Density-matrix bounds for AlH₂ as its Al–H bonds stretch, (5e, 6o)

The model geometry is C2v, with these bond lengths in Å: each Al–H 1.61. Angle: H1–Al–H2 118°. From there Al–H1 and Al–H2 are set to r = 1.4, 1.61, 1.9, 2.3, 2.7, 3.2 and 4 Å, the pieces moving rigidly. At each point H is the Coulomb Hamiltonian of 5 electrons in the 6 natural orbitals of a ²A₁ CASSCF/cc-pVDZ solution, with 5 inner orbitals (3 a₁, 1 b₁, 1 b₂) kept full. This finite model is defined by its integrals in double precision, and its lower bounds say nothing about the continuum.

Orbitals at 1.61 Å (C2v labels; main atomic weights):
1 (a₁): σ(Al–H); H 1s 49%, Al 3s 46%
2 (b₂): σ(Al–H); H 1s 62%, Al 3p 37%
3 (a₁): on Al; Al 3p 62%, Al 3s 29%
4 (a₁): σ*(Al–H); H 1s 41%, Al 3p 30%
5 (b₂): σ*(Al–H); Al 3p 56%, H 1s 37%
6 (b₁): Al 3pπ

E(r) is H's lowest doublet eigenvalue, in millihartree (mEh) from −243.024 hartree. The correlation energy will mean its depth below Φ, the high-spin determinant of these orbitals with most weight in that state. How do the lower bounds hold up along this path, and what do they prove about its shape?

Energy bounds are rounded outwards (lower ones down, upper ones up). The gaps and percentages that follow come from the printed numbers.

⟨H⟩ is linear in the one- and two-electron density matrices (the moments), so its minimum under conditions that every state obeys is a lower bound, here certified in interval arithmetic. The minimizing moments are called the optimum. With annihilators a, occupations n = a†a and their total N, ⟨B†B⟩ ≥ 0 for any linear combination B of monomials aa (D), a†a† (Q) or a†a (G). For aaa (T1) or a†aa (T2), the three-electron terms cancel in ⟨B†B + BB†⟩ ≥ 0. With S_z = S = 1/2, the sum rules are ⟨X(N↑ − 3)⟩ = ⟨X(N↓ − 2)⟩ = ⟨XS₊⟩ = 0 for X = 1 or a†a.

Full CI gives the trial state Ψ (²A₁), which is numerically exact, so the gaps below are the lower bounds' own slack.
r | natural occupations | weight of Φ | correlation energy | E ≤
1.4 Å | 1.98 1.98 1.00 0.02 0.01 0.00 | 0.98 | 28.3 | −4.291
1.61 Å | 1.97 1.97 1.00 0.03 0.02 0.01 | 0.97 | 33.2 | −33.067
1.9 Å | 1.96 1.95 1.00 0.05 0.03 0.02 | 0.94 | 46.2 | −13.081
2.3 Å | 1.92 1.87 1.01 0.09 0.08 0.03 | 0.87 | 75.0 | 39.915
2.7 Å | 1.91 1.77 1.01 0.16 0.10 0.04 | 0.79 | 99.7 | 79.520
3.2 Å | 1.91 1.62 1.01 0.31 0.10 0.04 | 0.69 | 126 | 108.339
4 Å | 1.91 1.34 1.00 0.66 0.05 0.04 | 0.53 | 188 | 126.812
At 4 Å, Φ is a poor reference. It may lie well above the Hartree–Fock determinant, which would make the relative gaps there look smaller.

Lower bounds, with each gap as a share of the correlation energy:
r | DQ | DQG | DQG+T1 | DQG+T1+T2
1.4 Å | −20.87 (59%) | −6.030 (6.1%) | −4.517 (0.80%) | −4.298 (0.025%)
1.61 Å | −54.0 (63%) | −35.42 (7.1%) | −33.620 (1.7%) | −33.076 (0.027%)
1.9 Å | −41.1 (61%) | −16.08 (6.5%) | −13.966 (1.9%) | −13.097 (0.035%)
2.3 Å | −9.6 (66%) | 35.01 (6.5%) | 37.85 (2.8%) | 39.870 (0.060%)
2.7 Å | −7.3 (87%) | 72.20 (7.3%) | 76.11 (3.4%) | 79.437 (0.083%)
3.2 Å | −19.3 (101%) | 100.15 (6.5%) | 104.29 (3.2%) | 108.217 (0.097%)
4 Å | −18.4 (77%) | 120.86 (3.2%) | 123.98 (1.5%) | 126.773 (0.021%)
mean seconds | 0.1 | 0.2 | 0.4 | 1.7

Next is the DQG optimum, uncertified. An eigenvalue is the least value of a condition's mean square over B with coefficients of norm 1 (– if above −10⁻⁵). At 3.2 Å and 4 Å another doublet is so close that the optimum may resemble a mixture of states.
r | DQG gap | largest difference from Ψ's occupations | T1 eigenvalue | T2 eigenvalue | gap closed by T1
1.4 Å | 1.739 | 0.0029 | −0.0028 | −0.0054 | 87%
1.61 Å | 2.353 | 0.0063 | −0.0049 | −0.011 | 76%
1.9 Å | 2.999 | 0.011 | −0.0066 | −0.015 | 70%
2.3 Å | 4.905 | 0.020 | −0.011 | −0.021 | 58%
2.7 Å | 7.32 | 0.033 | −0.018 | −0.037 | 53%
3.2 Å | 8.189 | 0.034 | −0.028 | −0.050 | 51%
4 Å | 5.952 | 0.031 | −0.021 | −0.040 | 52%

At 1.61 Å, Ψ has the leading weights |221000⟩ 0.969, |111110⟩ 0.0071, |201200⟩ 0.0043 (digits are occupations of that point's natural orbitals, in order). The DQG optimum violates T1, for example on orbitals 1, 2 [σ(Al–H)], 4, 5 [σ*(Al–H)] and 6 [Al 3pπ]. Take B₁ = a₆↑a₅↑a₂↓ and B₂ = a₆↑a₄↑a₁↓ (braces are anticommutators).
rounded mean of | Ψ | DQG
{B₁†, B₁} = n₂↓n₅↑n₆↑ + (1−n₂↓)(1−n₅↑)(1−n₆↑) = 1 − n₂↓ − n₅↑ − n₆↑ + n₂↓n₅↑ + n₂↓n₆↑ + n₅↑n₆↑ | 0.0091 | 0.0078
{B₂†, B₂} = n₁↓n₄↑n₆↑ + (1−n₁↓)(1−n₄↑)(1−n₆↑) | 0.0044 | 0.0004
{B₁†, B₂} = [n₆↑ + (1−n₆↑)]a†₂↓a†₅↑a₄↑a₁↓ = a†₂↓a†₅↑a₄↑a₁↓ | 0.0060 | 0.0038
In the last column the cross term's size exceeds the Cauchy–Schwarz limit √(0.0078×0.0004) = 0.0018. For B = B₁ − 2B₂, ⟨B†B + BB†⟩ = 0.0078 + 4×0.0004 − 4×0.0038 = −0.0058, against 0.0027 in Ψ. Alone, this 2×2 block gains next to nothing.

That optimum also violates T2, for example on orbitals 2 [σ(Al–H)] and 6 [Al 3pπ]. For B = a†₆↑a₆↓a₂↑, {B†, B} = n₂↑(1−n₆↑)n₆↓ + (1−n₂↑)n₆↑(1−n₆↓) = n₆↑ − n₂↑n₆↑ + n₂↑n₆↓ − n₆↑n₆↓ has the rounded mean 0.0000 in Ψ, but −0.0015 in that optimum. Alone, this inequality gains next to nothing.

At 3.2 Å, where the DQG gap is largest in mEh, Ψ has the leading weights |221000⟩ 0.692, |211100⟩ 0.135, |201200⟩ 0.062. The DQG optimum violates T1, for example on orbitals 1 [Al 3s], 5 [Al 3p] and 6 [Al 3pπ]. For B = a₆↑a₅↑a₁↓, {B†, B} = n₁↓n₅↑n₆↑ + (1−n₁↓)(1−n₅↑)(1−n₆↑) = 1 − n₁↓ − n₅↑ − n₆↑ + n₁↓n₅↑ + n₁↓n₆↑ + n₅↑n₆↑ has the mean 0.004 in Ψ, but −0.013 in that optimum. Alone, this inequality gives E ≥ 100.33, closing 2.2% of the gap.

That optimum also violates T2, for example on orbitals 1 [Al 3s], 3 [nonbonding] and 5 [Al 3p]. Take B₁ = a†₁↑a₃↓a₃↑ and B₂ = a†₁↑a₅↑a₁↓.
rounded mean of | Ψ | DQG
{B₁†, B₁} = (1−n₁↑)n₃↑n₃↓ + n₁↑(1−n₃↑)(1−n₃↓) = n₁↑ − n₁↑n₃↑ − n₁↑n₃↓ + n₃↑n₃↓ | 0.030 | 0.022
{B₂†, B₂} = (1−n₁↑)n₁↓n₅↑ + n₁↑(1−n₁↓)(1−n₅↑) | 0.006 | −0.003
{B₁†, B₂} = [(1−n₁↑) + n₁↑]a†₃↑a†₃↓a₅↑a₁↓ = a†₃↑a†₃↓a₅↑a₁↓ | −0.004 | −0.016
The last column's −0.003 for B₂ is already impossible, and the cross term makes it worse. For B = B₁ + 2B₂, ⟨B†B + BB†⟩ = 0.022 − 4×0.003 − 4×0.016 = −0.054, against 0.038 in Ψ. Alone, this 2×2 block gives E ≥ 100.24, closing 1.1% of the gap.

At 4 Å, Ψ has the leading weights |221000⟩ 0.531, |211100⟩ 0.217, |201200⟩ 0.202. The DQG optimum violates T2, for example on orbitals 2 [σ(Al–H)], 4 [σ*(Al–H)] and 6 [Al 3pπ]. Take B₁ = n₆↑a₂↓, B₂ = n₆↓a₂↓ and B₃ = a†₆↑a₆↓a₄↑.
rounded mean of | Ψ | DQG
{B₁†, B₁} = n₂↓n₆↑ + (1−n₂↓)n₆↑ = n₆↑ | 0.022 | 0.036
{B₂†, B₂} = n₂↓n₆↓ + (1−n₂↓)n₆↓ | 0.022 | 0.033
{B₃†, B₃} = n₄↑(1−n₆↑)n₆↓ + (1−n₄↑)n₆↑(1−n₆↓) | 0.000 | 0.009
{B₁†, B₂} = n₂↓n₆↑n₆↓ + (1−n₂↓)n₆↑n₆↓ = n₆↑n₆↓ | 0.022 | 0.031
{B₁†, B₃} = a†₂↓a†₆↑a₆↑a†₆↑a₆↓a₄↑ = a†₂↓a†₆↑a₆↓a₄↑ | 0.000 | 0.020
{B₂†, B₃} = a†₆↑a₆↓a₄↑a†₂↓a†₆↓a₆↓ = −a†₂↓a†₆↑a₆↓a₄↑ | 0.000 | −0.020
For B = B₁ − B₂ − B₃, the last column gives ⟨B†B + BB†⟩ = 0.036 + 0.033 + 0.009 − 2×0.031 − 2×0.020 − 2×0.020 = −0.064, against 0.000 in Ψ. Alone, this 3×3 block, the better of two tried, gives E ≥ 121.12, closing 4.4% of the gap.

One point's lower bound and another's upper bound enclose E(4 Å) − E(1.61 Å), which the trial energies put at 159.879.
conditions | at least | at most | width over that
DQG | 120.86 − (−33.067) = 153.927 | 126.812 − (−35.42) = 162.232 | 5.2%
DQG+T1 | 123.98 − (−33.067) = 157.047 | 126.812 − (−33.620) = 160.432 | 2.1%
DQG+T1+T2 | 126.773 − (−33.067) = 159.84 | 126.812 − (−33.076) = 159.888 | 0.030%
DQG proves that 1.61 Å is the lowest of these points in this orbital space, whereas DQ cannot rule out 1.9 Å.